Choosing operators to bound an ionization energy: 6 electrons in 5 orbitals of the molecule C=CN=S with its C1–H5 and C1–H6 bonds stretched to 2.05 Å

The molecule C₂H₃NS (SMILES C=CN=S, with its heavy atoms numbered from the left), with its C1–H5 and C1–H6 bonds stretched from 1.08 to 2.05 Å. We keep 6 electrons in 5 atom-centred combinations of RHF/cc-pVDZ orbitals, and freeze the other 32. They are 1 = sp(C1→H5), 2 = s(H5), 3 = sp(N), 4 = p(C1), 5 = s(H6).

Let a_p and b_p remove an up and a down electron from orbital p, and E_pq = a_p†a_q + b_p†b_q. Then H = Σ h_pq E_pq + ½ Σ (pq|rs) (E_pq E_rs − δ_qr E_ps) is defined by these rounded integrals, with h_pq = h_qp and (pq|rs) = (qp|rs) = (rs|pq). Any others are set to zero. That can drop small repulsion integrals, apart from their mean field, which we add to h. With that and the rounding, this H is only a model of the active space. Energies are in millihartree.
h11 = −2163, h22 = −1556, h33 = −2071, h44 = −1905, h55 = −1447, h12 = −77, h13 = 5, h14 = −20, h15 = −68, h23 = −22, h24 = −63, h25 = −16, h34 = −1, h35 = 3, h45 = 47
(11|11) = 682, (11|22) = 287, (11|33) = 196, (11|44) = 568, (11|55) = 279, (22|22) = 642, (22|33) = 186, (22|44) = 267, (22|55) = 152, (33|33) = 763, (33|44) = 224, (33|55) = 126, (44|44) = 614, (44|55) = 274, (55|55) = 642
(12|12) = 4, (14|14) = 90, (15|15) = 3, (24|24) = 6, (45|45) = 6
(11|12) = −10, (11|13) = 5, (11|14) = 2, (11|15) = −10, (11|24) = −11, (11|25) = 3, (11|34) = −7, (11|35) = −2, (11|45) = 15, (22|12) = −12, (22|14) = 43, (22|23) = −5, (22|25) = 3, (22|45) = 6, (33|13) = −5, (33|14) = 18, (33|24) = 4, (33|35) = −2, (33|45) = 7, (44|12) = −4, (44|13) = 2, (44|14) = −5, (44|15) = −2, (44|24) = −19, (44|25) = 2, (44|34) = −7, (44|35) = −2, (44|45) = 19, (55|13) = 2, (55|14) = −45, (55|15) = −11, (55|24) = −6, (55|25) = 3, (55|34) = −3, (55|45) = 3
(12|24) = 3, (13|14) = −2, (14|15) = 2, (14|24) = 8, (14|45) = 8, (15|45) = −3

Let E₁ be the lowest energy of this finite-basis H for 6 electrons with total spin 0 (sector 1), and E₂ that for 5 electrons with total spin 1/2 (sector 2), in the same orbitals. To bound E₂ − E₁ we need both energies from both sides. ⟨H⟩ is linear in the moments γ_pq = ⟨E_pq⟩ and Γ(pq|rs) = ⟨E_pq E_rs⟩ − δ_qr γ_ps, the spin-free one- and two-electron reduced density matrices (RDMs). As H is real, we can take the state to be real, with γ_pq = γ_qp and Γ(pq|rs) = Γ(rs|pq) = Γ(qp|sr). Minimizing ⟨H⟩ over all values of the moments that meet a chosen set of necessary conditions is a semidefinite program, and gives a lower bound (the variational 2-RDM method, or bootstrap).

Our operators are the excitations E_pq, the triplet excitations M_pq = √6 b_p†a_q, the singlet pairs S_pq = b_q a_p + b_p a_q, the triplet pairs T_pq = √6 a_q a_p, the hole pairs S† and T†, and c_p = √2 a_p and c†. The square roots only clear fractions. Averaging a state over all directions of its spin leaves γ and Γ unchanged, so we always do so, for trial states too. Then γ and Γ determine the averages of our operators' products. Normal ordering gives
⟨E_pq†E_rs⟩ = δ_pr γ_qs + Γ(qp|rs)
⟨M_pq†M_rs⟩ = 3δ_pr γ_qs − Γ(qp|rs) − 2Γ(qs|rp)
⟨S_pq†S_rs⟩ = Γ(pr|qs) + Γ(ps|qr)
⟨T_pq†T_rs⟩ = Γ(pr|qs) − Γ(ps|qr)

The N-representability conditions that we impose are:
- Sum rules, two for the number of electrons and one for the total spin: in sector 1, Σ γ_pp = 6, Σ_r Γ(pq|rr) = 5γ_pq and Σ_r Γ(pr|rq) = −γ_pq, and in sector 2, Σ γ_pp = 5, Σ_r Γ(pq|rr) = 4γ_pq and Σ Γ(pq|qp) = −4.
- Box bounds: 0 ≤ γ_pp ≤ 2, 0 ≤ Γ(pp|qq) ≤ 4, and any other γ is within ±1 and Γ within ±2.
- ⟨A†A⟩ ≥ 0 for each single operator A above.
- The square O†O has ⟨O†O⟩ ≥ 0 for every real combination O of the operators in a chosen basis, so that their moment matrix ⟨A†B⟩ is positive semidefinite. It has a block for each type of operator, and the constant 1 counts as type E. Complete blocks give the P (S, T), Q (S†, T†) and G (E, M) conditions.

This H is small enough to diagonalize, so we do that first. To make a trial state for each sector, we take the main kets of its exact lowest state, and optimize and round their amplitudes. Each trial state, which we don't normalize, gives an upper bound. In its kets, pq creates the singlet pair a_p†b_q† + a_q†b_p†, pp creates a_p†b_p†, and a lone p creates a_p†.
ψ₁ = 50|11 25 33⟩ + 43|12 33 45⟩ + 28|11 33 45⟩ − 25|11 24 33⟩ − 21|12 33 55⟩ − 20|15 22 33⟩ + 18|14 25 33⟩ − 15|11 33 44⟩ − 15|12 33 44⟩ − 14|11 33 55⟩ − 13|15 33 44⟩ − 13|25 33 44⟩ + 12|22 33 45⟩ − 11|11 22 33⟩ − 10|24 33 55⟩ + 9|14 22 33⟩ − 8|14 33 55⟩ − 8|22 33 55⟩ − 5|22 33 44⟩ − 3|11 22 35⟩ − 3|33 44 55⟩ − 2|11 24 35⟩ − |11 35 44⟩ − |13 22 45⟩ + |13 22 55⟩
Its energy is U₁ ≈ −7523.013, and its correlation energy, counted from the determinant of its most occupied natural orbitals, is 100. The orbitals hold 1.42, 0.94, 2.00, 0.68 and 0.96 electrons.

ψ₂ = 50|11 33 5⟩ − 42|11 33 2⟩ − 35|11 33 4⟩ + 23|12 33 5⟩ − 20|12 33 4⟩ − 20|15 33 2⟩ − 20|15 33 4⟩ − 9|33 55 1⟩ + 8|22 33 1⟩ − 7|25 33 4⟩ + 6|11 23 5⟩ + 6|22 33 5⟩ − 6|33 44 5⟩ − 6|33 55 2⟩ + 5|14 33 2⟩ − 5|22 33 4⟩ − 5|33 55 4⟩ + 3|11 22 3⟩ + 3|11 34 5⟩ + 3|15 24 3⟩ + 3|33 44 2⟩ − 2|11 23 4⟩ + 2|11 24 3⟩ + 2|11 44 3⟩ − 2|13 22 5⟩ − 2|24 33 5⟩ − 2|25 34 1⟩ + |12 44 3⟩ − |14 22 3⟩ + |15 22 3⟩ + |15 44 3⟩ − |23 55 1⟩
Its energy is U₂ ≈ −7090.058, and its correlation energy, counted from the determinant of its most occupied natural orbitals, is 40. The orbitals hold 1.50, 0.58, 1.98, 0.32 and 0.62 electrons. We also solve each sector with complete blocks beforehand, and use those bounds and the exact energies to decide when to stop.

Each sector's gap is its U minus its lower bound, a gain is a rise of that bound, and the window on E₂ − E₁ is the sum of the two gaps. We use one basis for both sectors. We start from 25 operators, and add 15 by a quick search in sector 1 that, after each solve, takes the candidate with the highest estimated gain per operator. That gives this basis:
Complete blocks: S†, T†
Block E: 1, E14, E22, E24, E41, E42, E44, E45, E54, E55
Block S: S12, S15, S22, S45, S55
The bounds are then −7551.26 and −7279.7.

At each step we look for single operators or groups of up to three that would rule out either sector's minimizer, and shortlist them by cheap estimates that use the trial states. We try each candidate by solving both sectors again, and keep the one that narrows the window most per operator. Those that we show or work through are picked afterwards: the winner, the best for each sector alone, and a sample that favours the better ones. We give each with the lowest eigenvalue that its block would have at each sector's minimizer. It can gain only where that is negative. Choices are made before rounding, and ties or very near ties are broken arbitrarily. Gains, losses and computed bounds follow from the rounded gaps, so a very small gain or loss shows as zero. Moments, matrix entries, weights and other diagnostics are each rounded from unrounded values, so they can disagree in the last digits, or show as zero when small. Numbers are computed in floating point unless they are called proved. Proved bounds are rounded outwards, and their differences come from the printed numbers. By the minimizer we mean the optimal moments, taken near their analytic centre if they aren't unique.

The dual solution is a certificate: it writes ⟨H⟩ as the bound plus nonnegative terms, such as weighted squares. A term's slack is its value in ψ, so the slacks add up to the gap and show where the bound, or ψ, falls short. In a tight certificate, an operator's square can therefore have a large weight only if the operator nearly annihilates ψ. A certificate's split into squares isn't unique, so squares that we quote in different places can come from different splits.

Step 1. The gaps are 28.25 and 189.6. We try 24 candidates, and show 7.
Sector 1. Terms with most slack, taking at most one from each block: the square of S25† − 0.98 S11† + 0.8 S15† + 0.36 S45† + … with weight 19 has 8; the square of E22 + 0.65 E55 − 0.48 E44 − 1.23 + … with weight 96 has 6; the square of S22 + 0.46 S55 − 0.44 S12 + 0.36 S45 + … with weight 34 has 1.8.
Sector 2. Slack in each block or other part of the certificate, leaving out any that rounds to zero: box bounds 2, single operators 11, E 46, S 2, S† 56, T† 73.
Sector 2. Terms with most slack: the square of T25† + 0.45 T15† + 0.29 T45† − 0.28 T12† + … with weight 24 has 45; the square of E55 − 0.39 E22 − 0.31 E14 − 0.36 + … with weight 131 has 33.
The minimizer in sector 2 has Γ(13|24) = −0.92 (−0.01 in ψ₂; coefficient 0 in ⟨H⟩), γ11 = 0.99 (1.50 in ψ₂), γ44 = 0.89, Γ(13|31) = −0.99 and Γ(24|42) = 0.38. For O = E31 + 0.5 E24,
⟨O†O⟩ = [γ11 + Γ(13|31)] + 0.25[γ44 + Γ(24|42)] + Γ(13|24) = 0.00 + 0.32 − 0.92 = −0.60, against 0.063 in ψ₂.
add | eigenvalue in sector 1 | in sector 2 | gain in sector 1 | in sector 2
E11 | −0.016 | −0.57 | 1.50 | 72.6
E11, E12, E15 | −0.17 | −1.4 | 7.68 | 121.3
E21 | −0.059 | −0.58 | 3.64 | 20.6
E25 | −0.028 | −0.93 | 0.36 | 28.1
E31 | −0.019 | −0.67 | 0.39 | 11.7
S24 | −0.25 | −0.48 | 4.79 | 6.4
S25 | −0.14 | −0.87 | 1.44 | 14.6
We keep E11, which counts the electrons in sp(C1→H5).

Step 2. The gaps are 26.75 and 117.0. We try 26 candidates, and show 8.
Sector 2. Terms with most slack: the square of E44 + 0.92 E11 + 0.23 E45 − 1.84 + … with weight 139 has 25; the square of T25† + 0.52 T15† − 0.34 T12† + 0.25 T45† + … with weight 12 has 19; the square of S11† + 0.71 S22† + 0.66 S55† + 0.64 S44† + … with weight 12 has 10.
The minimizer in sector 2 has Γ(15|45) = −0.29 (−0.05 in ψ₂; coefficient −6 in ⟨H⟩, counting every term with this moment), Γ(11|44) = 0.73, Γ(14|41) = −0.43 and Γ(55|55) = 0.05. For O = S55 + 0.8 S14,
⟨O†O⟩ = 2Γ(55|55) + 0.64[Γ(11|44) + Γ(14|41)] + 3.2Γ(15|45) = 0.10 + 0.19 − 0.93 = −0.64, against 0.059 in ψ₂.
add | eigenvalue 1 | eigenvalue 2 | gain 1 | gain 2
E12 | −0.062 | −0.88 | 3.64 | 29.8
E12, E15 | −0.15 | −1.1 | 6.18 | 48.7
E12, E25, E52 | −0.12 | −1.8 | 6.11 | 52.4
E15, E21, E25 | −0.13 | −1.7 | 6.65 | 49.1
E23 | −0.0022 | −0.16 | 0.23 | 3.8
E34 | −0.017 | −0.39 | 0.12 | 5.7
S14 | −0.072 | −0.54 | 0.93 | 10.0
S24 | −0.27 | −0.61 | 5.50 | 4.1
We keep E12, which moves an electron from s(H5) to sp(C1→H5). The new certificate in sector 2 has E12 in the square of E12 − 0.93 E11 + 0.77 E22 + 0.54 + …, with weight 32, and its cross terms with E12 supply −26 of the coefficient −154 of γ12 in ⟨H⟩.

Step 3. The gaps are 23.11 and 87.2. We try 27 candidates, and show 8.
The minimizer in sector 2 has Γ(11|15) = 0.60 (0.43 in ψ₂; coefficient −20 in ⟨H⟩), Γ(11|11) = 0.70 (1.05 in ψ₂), γ15 = 0.60 (0.51 in ψ₂; coefficient −136 in ⟨H⟩), γ11 = 1.32, γ55 = 0.68, Γ(11|55) = 0.82, Γ(15|51) = −0.10, Γ(15|55) = 0.12 and Γ(55|55) = 0.04. For O = E15 − 0.7 E11 + 0.5 E55,
⟨O†O⟩ = [γ55 + Γ(15|51)] + 0.49[γ11 + Γ(11|11)] + 0.25[γ55 + Γ(55|55)] − 1.4[γ15 + Γ(11|15)] + Γ(15|55) − 0.7Γ(11|55) = 0.58 + 0.99 + 0.18 − 1.68 + 0.12 − 0.57 = −0.38, against 0.17 in ψ₂.
add | eigenvalue 1 | eigenvalue 2 | gain 1 | gain 2
E15 | −0.088 | −0.41 | 2.54 | 18.9
E15, E21, E25 | −0.14 | −0.92 | 8.86 | 33.8
E21 | −0.062 | −0.10 | 5.93 | 8.7
E23 | −0.0024 | −0.15 | 0.33 | 4.1
E43 | −0.0024 | −0.28 | 0.27 | 5.7
S23 | −0.014 | −0.49 | 0.49 | 9.3
S25 | −0.14 | −0.74 | 1.28 | 9.7
S34 | −0.0065 | −0.046 | 0.20 | 0.4
We keep E15, which moves an electron from s(H6) to sp(C1→H5). The new certificate in sector 2 has E15 in the square of E11 − 0.8 E15 + 0.55 E44 − 0.89 + …, with weight 40.

Step 4. The gaps are 20.57 and 68.3. We try 26 candidates, and show 10.
Sector 1. Slack by part: E 7.0, S 2.4, S† 9.0, T† 2.2.
Sector 1. Terms with most slack: the square of S11† − 0.21 S24† − 0.21 S25† − 0.19 S14† + … with weight 37 has 4.1; the square of E44 + 0.53 E11 − 0.51 E22 − 0.6 + … with weight 99 has 3.9; the square of S22 − 0.54 S12 + 0.3 S45 + 0.21 S55 + … with weight 41 has 1.7.
Sector 2. Terms with most slack: the square of E44 + 0.75 E11 − 0.34 E22 − 1.21 + … with weight 120 has 15; the square of S45† − 0.89 S44† − 0.82 S55† − 0.82 S11† + … with weight 8.2 has 10; the square of T23† + 0.79 T34† + 0.68 T24† + 0.52 T35† + … with weight 4.6 has 7.
Sector 2. The off-diagonal moments that lower the minimizer's energy most, relative to ψ₂, are γ24 = 0.50 (0.28 in ψ₂; coefficient −126 in ⟨H⟩), γ45 = −0.53 (−0.35 in ψ₂; coefficient 94 in ⟨H⟩) and Γ(14|14) = −0.26 (−0.08 in ψ₂; coefficient 90 in ⟨H⟩).
The minimizer in sector 2 has Γ(25|44) = 0.42 (0.09 in ψ₂; coefficient 4 in ⟨H⟩) and Γ(25|45) = 0.22 (−0.01 in ψ₂; coefficient 0 in ⟨H⟩). For A = E52, B = E44 and C = E45,
⟨A†A⟩ = γ22 + Γ(25|52) = 0.20
⟨A†B⟩ = Γ(25|44) = 0.42, ⟨B†B⟩ = γ44 + Γ(44|44) = 0.54
⟨A†C⟩ = Γ(25|45) = 0.22, ⟨B†C⟩ = γ45 + Γ(44|45) = −0.54, ⟨C†C⟩ = γ55 + Γ(45|54) = 0.99
So O = A − 0.9B − 0.5C has ⟨O†O⟩ = −0.58, against 0.25 in ψ₂.
add | eigenvalue 1 | eigenvalue 2 | gain 1 | gain 2
E21 | −0.057 | −0.071 | 4.95 | 8.6
E32 | −0.014 | −0.42 | 0.15 | 7.8
E35 | −0.0088 | −0.42 | 0.03 | 4.4
E52 | −0.12 | −0.50 | 3.19 | 7.4
S14 | −0.020 | −0.36 | 0.34 | 11.5
S23 | −0.016 | −0.50 | 0.61 | 9.4
S24 | −0.24 | −0.34 | 5.76 | 1.6
S25 | −0.24 | −0.51 | 3.57 | 5.6
T12, T14 | 0.17 | −0.51 | 0.00 | 7.2
T12, T14, T34 | 0.17 | −0.55 | 0.00 | 7.9
We keep E21, which moves an electron from sp(C1→H5) to s(H5).

Step 5. The gaps are 15.62 and 59.7. We try 24 candidates, and show 7.
Sector 2. Slack by part: single operators 3, E 30, S 1, S† 13, T† 13.
The minimizer in sector 2 has Γ(15|45) = −0.15 (−0.05 in ψ₂; coefficient −6 in ⟨H⟩), Γ(11|44) = 0.45, Γ(14|41) = −0.26 and Γ(55|55) = 0.04. For O = S55 + 0.9 S14,
⟨O†O⟩ = 2Γ(55|55) + 0.81[Γ(11|44) + Γ(14|41)] + 3.6Γ(15|45) = 0.08 + 0.15 − 0.54 = −0.31, against 0.081 in ψ₂.
add | eigenvalue 1 | eigenvalue 2 | gain 1 | gain 2
E32 | −0.014 | −0.48 | 0.14 | 8.4
E51 | −0.079 | −0.069 | 5.34 | 3.7
E53 | −0.00080 | −0.24 | 0.10 | 3.3
S14 | −0.057 | −0.26 | 0.73 | 8.4
S23 | −0.014 | −0.47 | 0.34 | 8.1
S34 | −0.0064 | −0.062 | 0.17 | 0.2
S44 | −0.12 | −0.076 | 1.03 | 0.9
We keep S14, which takes a singlet pair from sp(C1→H5) and p(C1).

Step 6. The gaps are 14.89 and 51.3. We try 26 candidates, and show 11.
The minimizer in sector 2 has Γ(22|23) = 0.33 (0.03 in ψ₂; coefficient −10 in ⟨H⟩), Γ(22|22) = 0.03, Γ(22|33) = 1.14 and Γ(23|32) = −0.66. For O = S22 − 0.7 S23,
⟨O†O⟩ = 2Γ(22|22) + 0.49[Γ(22|33) + Γ(23|32)] − 2.8Γ(22|23) = 0.06 + 0.24 − 0.92 = −0.62, against 0.25 in ψ₂.
add | eigenvalue 1 | eigenvalue 2 | gain 1 | gain 2
E23 | −0.0031 | −0.16 | 0.44 | 3.6
E25 | −0.028 | −0.55 | 1.04 | 3.0
E25, E35 | −0.036 | −0.83 | 1.16 | 6.2
E32 | −0.014 | −0.46 | 0.15 | 7.5
E34 | −0.020 | −0.45 | 0.16 | 6.9
E51 | −0.066 | −0.029 | 4.64 | 1.4
M21, M22, M24 | 0.059 | −0.53 | 0.00 | 3.2
M22, M32 | −0.00077 | −0.046 | 0.00 | 0.0
S23 | −0.014 | −0.47 | 0.36 | 8.4
S25 | −0.16 | −0.27 | 2.17 | 3.3
S44 | −0.15 | −0.10 | 1.38 | 0.6
We keep S23, which takes a singlet pair from s(H5) and sp(N). The new certificate in sector 2 has S23 in the square of S22 − 0.18 S14 − 0.15 S12 − 0.13 S23 + …, with weight 84.

Step 7. The gaps are 14.53 and 42.9. We try 24 candidates, and show 10.
The minimizer in sector 1 has Γ(25|45) = 0.10 (0.04 in ψ₁; coefficient 0 in ⟨H⟩) and Γ(12|54) = −0.50 (−0.36 in ψ₁; coefficient 0 in ⟨H⟩). For A = S55, B = S24, C = S22 and D = S15,
⟨A†A⟩ = 2Γ(55|55) = 0.35
⟨A†B⟩ = 2Γ(25|45) = 0.20, ⟨B†B⟩ = Γ(22|44) + Γ(24|42) = 0.74
⟨A†C⟩ = 2Γ(25|25) = −0.02, ⟨B†C⟩ = 2Γ(22|24) = 0.48, ⟨C†C⟩ = 2Γ(22|22) = 0.33
⟨A†D⟩ = 2Γ(15|55) = 0.53, ⟨B†D⟩ = Γ(12|54) + Γ(14|52) = −0.29, ⟨C†D⟩ = 2Γ(12|52) = −0.06, ⟨D†D⟩ = Γ(11|55) + Γ(15|51) = 1.06
So O = A − 0.9B + 0.8C − 0.6D has ⟨O†O⟩ = −0.43, against 0.051 in ψ₁.
add | eigenvalue 1 | eigenvalue 2 | gain 1 | gain 2
E31 | −0.012 | −0.27 | 0.09 | 3.7
E32 | −0.014 | −0.36 | 0.12 | 2.5
E51 | −0.065 | −0.043 | 4.56 | 1.6
M14, M21, M25 | −0.014 | 0.33 | 0.01 | 0.0
S11 | −0.15 | −0.13 | 3.80 | 0.9
S11, S24, S44 | −0.30 | −0.33 | 8.14 | 9.2
S24 | −0.16 | −0.14 | 3.42 | 1.3
S25 | −0.15 | −0.34 | 2.18 | 3.6
S34 | −0.00069 | −0.21 | 0.01 | 1.1
S35 | −0.0033 | −0.032 | 0.13 | 0.2
We keep E51, which moves an electron from sp(C1→H5) to s(H6).

Step 8. The gaps are 9.97 and 41.3. We try 24 candidates, and show 11.
The minimizer in sector 1 has Γ(44|44) = 0.098 (0.16 in ψ₁), Γ(11|11) = 0.91, Γ(12|14) = 0.007, Γ(14|14) = −0.151, Γ(22|44) = 0.56, Γ(24|42) = 0.14 and Γ(24|44) = 0.177. For O = S44 − 0.5 S24 + 0.2 S11,
⟨O†O⟩ = 2Γ(44|44) + 0.25[Γ(22|44) + Γ(24|42)] + 0.08Γ(11|11) − 2Γ(24|44) + 0.8Γ(14|14) − 0.4Γ(12|14) = 0.196 + 0.175 + 0.073 − 0.354 − 0.121 − 0.003 = −0.034, against 0.12 in ψ₁.
add | eigenvalue 1 | eigenvalue 2 | gain 1 | gain 2
E23 | −0.0015 | −0.18 | 0.29 | 1.8
E25 | −0.047 | −0.32 | 1.31 | 1.6
E31 | −0.0036 | −0.27 | 0.07 | 3.5
E34 | −0.012 | −0.32 | 0.08 | 3.7
E52 | −0.041 | −0.39 | 1.02 | 2.8
S11, S24, S44 | −0.24 | −0.34 | 4.83 | 10.6
S11, S25, S44 | −0.19 | −0.46 | 4.06 | 10.6
S11, S44 | −0.18 | −0.34 | 3.29 | 6.9
S25 | −0.012 | −0.31 | 0.16 | 3.7
S34 | −0.000038 | −0.21 | 0.00 | 1.1
T12, T14, T15 | 0.20 | −0.42 | 0.00 | 9.1
We keep S11, S24 and S44. The new certificate in sector 2 has S11 in the square of S44 + 0.82 S11 − 0.77 S12 − 0.48 S15 + …, with weight 16, and its cross terms with S11 supply 53 of the coefficient 90 of Γ(14|14) in ⟨H⟩.

Step 9. The gaps are 5.14 and 30.7. We try 22 candidates, and show 7.
The minimizer in sector 2 has Γ(25|55) = −0.10 (0.01 in ψ₂; coefficient 6 in ⟨H⟩), Γ(24|52) = −0.03 (0.16 in ψ₂; coefficient 0 in ⟨H⟩), Γ(25|52) = −0.41 (−0.27 in ψ₂; coefficient 0 in ⟨H⟩), Γ(22|44) = 0.21, Γ(22|45) = −0.23, Γ(22|55) = 0.41, Γ(24|42) = 0.06, Γ(25|45) = −0.02 and Γ(55|55) = 0.03. For O = S25 + 0.7 S55 + 0.5 S24,
⟨O†O⟩ = [Γ(22|55) + Γ(25|52)] + 0.98Γ(55|55) + 0.25[Γ(22|44) + Γ(24|42)] + 2.8Γ(25|55) + [Γ(22|45) + Γ(24|52)] + 1.4Γ(25|45) = 0.00 + 0.03 + 0.07 − 0.28 − 0.26 − 0.03 = −0.47, against 0.070 in ψ₂.
add | eigenvalue 1 | eigenvalue 2 | gain 1 | gain 2
E25 | −0.016 | −0.32 | 0.25 | 3.7
E25, E52 | −0.026 | −0.35 | 0.38 | 7.1
E32 | −0.0052 | −0.37 | 0.03 | 2.3
E53 | −0.00042 | −0.31 | 0.07 | 1.9
S25 | −0.017 | −0.44 | 0.29 | 7.6
S34 | −0.0031 | −0.64 | 0.04 | 3.7
S35 | −0.0019 | −0.063 | 0.03 | 0.2
We keep S25, which takes a singlet pair from s(H5) and s(H6). The new certificate in sector 2 has S25 in the square of S25 − 0.37 S15 + 0.35 S24 − 0.35 S45 + …, with weight 23.

Step 10. The gaps are 4.85 and 23.10. We try 22 candidates, and show 10.
Sector 2. Slack by part: single operators 0.1, E 7.5, S 3.5, S† 6.6, T† 5.4.
Sector 2. Terms with most slack: the square of E11 + 0.94 E44 − 0.37 E55 − 1.19 + … with weight 80 has 3.7; the square of S11† + 0.57 S12† + 0.3 S22† + 0.29 S14† + … with weight 30 has 2.4.
The minimizer in sector 1 has Γ(11|55) = 1.318 (1.287 in ψ₁). For A = M15, B = M45 and C = M55,
⟨A†A⟩ = 3γ55 − 2Γ(11|55) − Γ(15|51) = 0.5850
⟨A†B⟩ = −2Γ(14|55) − Γ(15|54) = 0.4917, ⟨B†B⟩ = 3γ55 − 2Γ(44|55) − Γ(45|54) = 1.611
⟨A†C⟩ = −3Γ(15|55) = −0.7194, ⟨B†C⟩ = −3Γ(45|55) = 0.7344, ⟨C†C⟩ = 3γ55 − 3Γ(55|55) = 2.370
So O = A − 0.5B + 0.46C has ⟨O†O⟩ = −0.0021, against 0.014 in ψ₁.
add | eigenvalue 1 | eigenvalue 2 | gain 1 | gain 2
E13 | −0.000012 | −0.13 | 0.00 | 1.95
E23 | −0.0011 | −0.049 | 0.21 | 0.60
E25 | −0.014 | −0.060 | 0.14 | 1.66
E34 | −0.011 | −0.28 | 0.06 | 2.98
M15, M45, M55 | −0.0016 | 0.13 | 0.00 | 0.00
M34, M54 | −0.00015 | 0.15 | 0.00 | 0.00
S33 | −0.000023 | −0.0027 | 0.00 | 0.08
S34 | −0.0037 | −0.44 | 0.03 | 2.85
T12, T14, T15 | 0.13 | −0.19 | 0.00 | 1.66
T14, T15, T23 | 0.24 | −0.18 | 0.00 | 1.33
We keep E34, which moves an electron from p(C1) to sp(N). Since E34 puts an electron into the nearly full sp(N), it nearly annihilates ψ₂, and its square averages to only 0.0066 there. The new certificate in sector 2 has E34 in the square of E34 + 0.32 E22 + 0.28 E55 − 0.87 + …, with weight 24.

Step 11. The gaps are 4.79 and 20.12. We try 21 candidates, and show 9.
The minimizer in sector 2 has Γ(25|53) = 0.08 (−0.03 in ψ₂; coefficient 0 in ⟨H⟩) and Γ(25|52) = −0.31 (−0.27 in ψ₂; coefficient 0 in ⟨H⟩). For A = S25, B = S35 and C = S15,
⟨A†A⟩ = Γ(22|55) + Γ(25|52) = 0.044
⟨A†B⟩ = Γ(23|55) + Γ(25|53) = 0.203, ⟨B†B⟩ = Γ(33|55) + Γ(35|53) = 0.56
⟨A†C⟩ = Γ(12|55) + Γ(15|52) = 0.13, ⟨B†C⟩ = Γ(13|55) + Γ(15|53) = −0.08, ⟨C†C⟩ = Γ(11|55) + Γ(15|51) = 0.87
So O = A − 0.4B − 0.2C has ⟨O†O⟩ = −0.059, against 0.068 in ψ₂.
add | eigenvalue 1 | eigenvalue 2 | gain 1 | gain 2
E13 | −0.000037 | −0.045 | 0.01 | 2.30
E23 | −0.00076 | −0.014 | 0.17 | 0.46
E32 | −0.0033 | −0.10 | 0.03 | 0.45
E35 | −0.0056 | −0.15 | 0.02 | 0.90
E52 | −0.012 | −0.045 | 0.12 | 1.19
S13, S34, S35 | −0.0031 | −0.26 | 0.07 | 2.76
S13, S35 | −0.0020 | −0.21 | 0.04 | 1.82
S34, S35 | −0.0024 | −0.19 | 0.05 | 1.80
S35 | −0.0015 | −0.095 | 0.02 | 0.84
We keep E13, which moves an electron from sp(N) to sp(C1→H5).

Step 12. The gaps are 4.78 and 17.82. We try 20 candidates, and show 9.
The minimizer in sector 2 has Γ(13|25) = −0.07 (−0.02 in ψ₂; coefficient 0 in ⟨H⟩) and Γ(13|24) = −0.05 (−0.01 in ψ₂; coefficient 0 in ⟨H⟩). For A = E31, B = E24 and C = E25,
⟨A†A⟩ = γ11 + Γ(13|31) = 0.004
⟨A†B⟩ = Γ(13|24) = −0.048, ⟨B†B⟩ = γ44 + Γ(24|42) = 0.25
⟨A†C⟩ = Γ(13|25) = −0.070, ⟨B†C⟩ = γ45 + Γ(24|52) = −0.19, ⟨C†C⟩ = γ55 + Γ(25|52) = 0.35
So O = A + 0.4B + 0.4C has ⟨O†O⟩ = −0.055, against 0.025 in ψ₂.
add | eigenvalue 1 | eigenvalue 2 | gain 1 | gain 2
E23 | −0.0013 | −0.025 | 0.18 | 0.21
E25, E31 | −0.014 | −0.10 | 0.17 | 2.57
E25, E52 | −0.025 | −0.055 | 0.24 | 1.43
E43 | −0.00072 | −0.012 | 0.13 | 0.70
M34, M54 | −0.00042 | 0.12 | 0.00 | 0.00
S13 | −0.0017 | −0.028 | 0.02 | 0.29
S33 | −0.000021 | −0.0014 | 0.00 | 0.05
S34 | −0.0022 | −0.085 | 0.02 | 0.26
S35 | −0.0016 | −0.058 | 0.02 | 0.50
We keep E25 and E31. The new certificate in sector 2 has E25 in the square of E25 + 0.99 E15 + 0.85 E55 − 0.82 E14 + …, with weight 12.

Step 13. The gaps are 4.61 and 15.25. We try 14 candidates, and show 8.
Sector 2. Off the diagonal, the energy is lowered most by Γ(14|14) = −0.18 (−0.08 in ψ₂; coefficient 90 in ⟨H⟩), γ24 = 0.312 (0.280 in ψ₂; coefficient −126 in ⟨H⟩), γ23 = 0.19 (0.13 in ψ₂; coefficient −44 in ⟨H⟩) and γ45 = −0.375 (−0.347 in ψ₂; coefficient 94 in ⟨H⟩).
The minimizer in sector 2 has Γ(22|44) = 0.18 (0.12 in ψ₂) and γ45 = −0.375 (−0.347 in ψ₂; coefficient 94 in ⟨H⟩). For A = M24, B = M25 and C = M22,
⟨A†A⟩ = 3γ44 − 2Γ(22|44) − Γ(24|42) = 0.72
⟨A†B⟩ = 3γ45 − 2Γ(22|45) − Γ(24|52) = −0.91, ⟨B†B⟩ = 3γ55 − 2Γ(22|55) − Γ(25|52) = 1.56
⟨A†C⟩ = 3γ24 − 3Γ(22|24) = 0.84, ⟨B†C⟩ = 3γ25 − 3Γ(22|25) = −0.17, ⟨C†C⟩ = 3γ22 − 3Γ(22|22) = 1.76
So O = A + 0.5B − 0.4C has ⟨O†O⟩ = −0.12, against 0.078 in ψ₂.
add | eigenvalue 1 | eigenvalue 2 | gain 1 | gain 2
E23 | −0.0011 | −0.039 | 0.14 | 0.20
E32 | −0.0013 | −0.072 | 0.00 | 0.34
E43 | −0.00071 | −0.0049 | 0.12 | 0.23
E52 | −0.010 | −0.045 | 0.10 | 0.75
E53 | −0.00029 | −0.037 | 0.04 | 0.24
M22, M24, M25 | 0.10 | −0.088 | 0.00 | 0.36
S13 | −0.0021 | −0.023 | 0.02 | 0.09
S34, S35 | −0.0024 | −0.14 | 0.03 | 1.20
We keep E52, which moves an electron from s(H5) to s(H6).

Step 14. The gaps are 4.51 and 14.50. We try 13 candidates, and show 8.
The minimizer in sector 2 has Γ(12|41) = −0.240 (−0.17 in ψ₂; coefficient 0 in ⟨H⟩), Γ(11|24) = 0.448 (0.420 in ψ₂; coefficient −22 in ⟨H⟩), Γ(11|44) = 0.38 (0.42 in ψ₂), Γ(11|22) = 0.76, Γ(12|21) = 0.08 and Γ(14|41) = −0.20. For O = T14 − 0.9 T12,
⟨O†O⟩ = [Γ(11|44) − Γ(14|41)] + 0.81[Γ(11|22) − Γ(12|21)] − 1.8[Γ(11|24) − Γ(12|41)] = 0.580 + 0.551 − 1.238 = −0.107, against 0.066 in ψ₂.
add | eigenvalue 1 | eigenvalue 2 | gain 1 | gain 2
E23 | −0.0016 | −0.040 | 0.18 | 0.26
E35 | −0.0016 | −0.081 | 0.01 | 0.43
E53 | −0.00047 | −0.032 | 0.06 | 0.29
S34, S35 | −0.0012 | −0.10 | 0.03 | 0.96
S35 | −0.00087 | −0.037 | 0.01 | 0.23
T12, T14 | 0.22 | −0.057 | 0.00 | 0.37
T12, T14, T15 | 0.13 | −0.10 | 0.00 | 0.72
T12, T14, T24 | 0.011 | −0.075 | 0.00 | 0.51
We keep S34 and S35. To see why S34 and S35 go together, note that S34|11 33 4⟩ = S35|11 33 5⟩. These kets have amplitudes −35 and 50 in ψ₂, so they cancel in S34 + 0.7 S35. Its square averages to 0.14 in ψ₂, against 0.31 for S34 alone. The new certificate in sector 2 has S35 in the square of S34 + 0.64 S35 − 0.54 S23 − 0.25 S45 + …, with weight 16, and its cross terms with S35 supply −5.2 of the coefficient −6 of Γ(34|55) in ⟨H⟩.

Step 15. The gaps are 4.48 and 13.54. We try 10 candidates, and show 7.
The minimizer in sector 2 has Γ(12|35) = −0.19 (0.00 in ψ₂; coefficient 0 in ⟨H⟩), Γ(35|53) = −0.637 (−0.618 in ψ₂; coefficient 0 in ⟨H⟩), γ11 = 1.47, γ55 = 0.647, Γ(11|11) = 1.01, Γ(11|12) = 0.49, Γ(11|35) = 0.12 and Γ(12|21) = 0.10. For O = E35 + 0.1 E21 − 0.07 E11,
⟨O†O⟩ = [γ55 + Γ(35|53)] + 0.01[γ11 + Γ(12|21)] + 0.0049[γ11 + Γ(11|11)] + 0.2Γ(12|35) − 0.14Γ(11|35) − 0.014Γ(11|12) = 0.010 + 0.016 + 0.012 − 0.038 − 0.017 − 0.007 = −0.024, against 0.016 in ψ₂.
add | eigenvalue 1 | eigenvalue 2 | gain 1 | gain 2
E23 | −0.0014 | −0.047 | 0.17 | 0.65
E32 | −0.0015 | −0.054 | 0.00 | 0.38
E35 | −0.0020 | −0.059 | 0.01 | 0.32
E43 | −0.0011 | −0.016 | 0.14 | 0.36
S33 | −0.000011 | −0.0029 | 0.00 | 0.05
T12, T14, T15 | 0.13 | −0.024 | 0.00 | 0.13
T12, T14, T25 | 0.19 | −0.028 | 0.00 | 0.12
We keep E23, which moves an electron from sp(N) to s(H5).

With 19 operators added, the gaps are 4.31 and 12.89. We stop here to keep the program small. Complete blocks would leave 3.48 and 8.57. This is what each of the earlier choices is now worth:
operators | loss in sector 1 if removed | in sector 2
E11 | 0.09 | 25.8
E12 | 2.09 | 6.48
E15 | 1.57 | 4.53
E21 | 1.11 | 4.08
S14 | 0.11 | 2.23
S23 | 0.05 | 3.55
E51 | 0.77 | 2.07
S11, S24, S44 | 3.47 | 7.82
S25 | 0.14 | 1.92
E34 | 0.00 | 1.03
E13 | 0.02 | 0.97
E25, E31 | 0.13 | 2.78
E52 | 0.12 | 0.83
S34, S35 | 0.02 | 1.35

The sum-of-squares certificate for the conditions that we chose, rounded to rational numbers and verified in exact arithmetic, proves E₁ ≥ −7527.32. These are some of its main squares:
weight | operator | slack
191 | E55 − 0.26 E45 + 0.24 E54 − 0.49 + … | 0.51
147 | E22 − 0.41 E44 − 0.39 E11 + 0.35 E12 + … | 0.45
46 | T12† − 0.46 T24† + 0.18 T15† + 0.12 T25† + … | 0.49
44 | S14† + 0.39 S45† + 0.38 S24† + 0.17 S22† + … | 0.58
Note that E22|11 25 33⟩ = 0.5 E11|11 25 33⟩. So this ket of ψ₁ is annihilated by E22 − 0.5 E11. Its square averages to 0.46 in ψ₁, against 1.1 for E22 alone.
Note that T12†|14 25 33⟩ = T24†|11 25 33⟩. These kets have amplitudes 18 and 50 in ψ₁, so they cancel in T12† − 0.36 T24†. Its square averages to 0.013 in ψ₁, against 0.28 for T12† alone.
Note that S14†|15 22 33⟩ = S24†|11 25 33⟩. These kets have amplitudes −20 and 50 in ψ₁, so they cancel in S14† + 0.4 S24†. Its square averages to 0.084 in ψ₁, against 0.17 for S14† alone.

The sum-of-squares certificate for the conditions that we chose, rounded to rational numbers and verified in exact arithmetic, proves E₂ ≥ −7102.96. These are some of its main squares:
weight | operator | slack
109 | E11 + 0.79 E44 − 0.41 E12 − 1.43 + … | 2.3
71 | E14 − 0.89 E55 + 0.31 E22 + 0.56 + … | 1.8
44 | S14 + 0.52 S15 − 0.46 S12 + 0.32 S45 + … | 0.1
34 | S11† + 0.44 S12† + 0.34 S15† + 0.22 S44† + … | 0.9
Note that S11†|22 33 5⟩ = −S12†|12 33 5⟩. These kets have amplitudes 6 and 23 in ψ₂, so they cancel in S11† + 0.26 S12†. Its square averages to 0.050 in ψ₂, against 0.092 for S11† alone.

With the trial states, we have proved −7527.32 ≤ E₁ ≤ −7523.01 and −7102.96 ≤ E₂ ≤ −7090.05, and so 420.05 ≤ E₂ − E₁ ≤ 437.27. In particular, sector 1 is the lower. This holds for this rounded H, and is not a bound for the real molecule. Our earlier diagonalization gave E₂ − E₁ ≈ 432.51.